The critical coupling of a finite-range well in three dimensions

(a) A particle in three dimensions has H = p² − λv, with ħ = 1, v = r⁴ for r < 1 and v = 0 beyond. Enclose the coupling λ₁ above which it has a negative level.
(b) Enclose the coupling λ₁ above which it has a negative level with angular momentum ℓ = 2. The rest is as in (a).

Bounds are rounded outwards (lower ones down, upper ones up), and β is rounded up. Gaps and percentages come from the rounded numbers as printed.

(a) The lowest state f is radial. Here ∇²f = f″ + 2f′/r, with weight r². At zero energy f ∝ 1/r outside, so f′(1) = −f(1). Let G invert f ↦ −∇²f; here Grⁿ = (n + 3 − rⁿ⁺²)/((n + 2)(n + 3)). Then 1/λ₁ is the top eigenvalue of the positive Birman–Schwinger operator K = Gv. The trace of K is (Gv)(0) = 1/6, so λ₁ ≥ 6.

For f > 0 and g = Kf, −∇²g = vf, so Barta's inequality and the Rayleigh quotient of g give inf f/g ≤ λ₁ ≤ ∫vfg/∫vg². Integrals use ∫rⁿ = 1/(n + 3) with the weight.

With f = 1, vf = r⁴ and g = (1/42)h, where h = 7 − r⁶.
  (7 − r⁶)(f/g − 6) = 6r⁶ ≥ 0
  ∫vfh = 1 − 1/13 = 12/13
  ∫vh² = 7 − 14/13 + 1/19 = 1476/247
So λ₁ ≥ 6 and λ₁ ≤ 42·(12/13)/(1476/247) = 266/41 < 6.48781.

By the trace, K's other eigenvalues are at most 1/6 − 41/266 ≤ 0.013 = β. This f has ∫vf² = 1/7, and Temple's inequality for K gives λ₁ ≥ (∫vfg − β∫vf²)/(∫vg² − β∫vfg) = (2/91 − 0.013·(1/7))/(41/12103 − 0.013·(2/91)) > 6.48668.

So 6.48668 ≤ λ₁ ≤ 6.48781, a gap of 0.017% of λ₁ itself. Numerically (uncertified) λ₁ ≈ 6.487322. On the same scale the lower bounds 6.00000, 6.00000 and 6.48668 miss it by 7.5%, 7.5% and 0.0099%, and the upper by 0.0075%.

(b) Writing ψ = r²Yf(r), with Y a spherical harmonic, makes f a radial function in 7 dimensions, with ∇²f = f″ + 6f′/r and weight r⁶. At zero energy f ∝ 1/r⁵ outside, so f′(1) = −5f(1). Let G invert f ↦ −∇²f; here Grⁿ = ((n + 7)/5 − rⁿ⁺²)/((n + 2)(n + 7)). The trace of K is (Gv)(0) = 1/30, so λ₁ ≥ 30.

Integrals use ∫rⁿ = 1/(n + 7) with the weight.

With f = 1, vf = r⁴ and g = (1/330)h, where h = 11 − 5r⁶.
  (11 − 5r⁶)(f/g − 30) = 150r⁶ ≥ 0
  ∫vfh = 1 − 5/17 = 12/17
  ∫vh² = 11 − 110/17 + 25/23 = 2196/391
So λ₁ ≥ 30 and λ₁ ≤ 330·(12/17)/(2196/391) = 2530/61 < 41.48.

By the trace, K's other eigenvalues are at most 1/30 − 61/2530 ≤ 0.0093 = β. This f has ∫vf² = 1/11, and Temple's inequality for K gives λ₁ ≥ (∫vfg − β∫vf²)/(∫vg² − β∫vfg) = (2/935 − 0.0093·(1/11))/(61/1182775 − 0.0093·(2/935)) > 40.83.

So 40.83 ≤ λ₁ ≤ 41.48, a gap of 1.6% of λ₁ itself. Numerically (uncertified) λ₁ ≈ 41.305. On the same scale the lower bounds 30.00, 30.00 and 40.83 miss it by 27%, 27% and 1.1%, and the upper by 0.42%.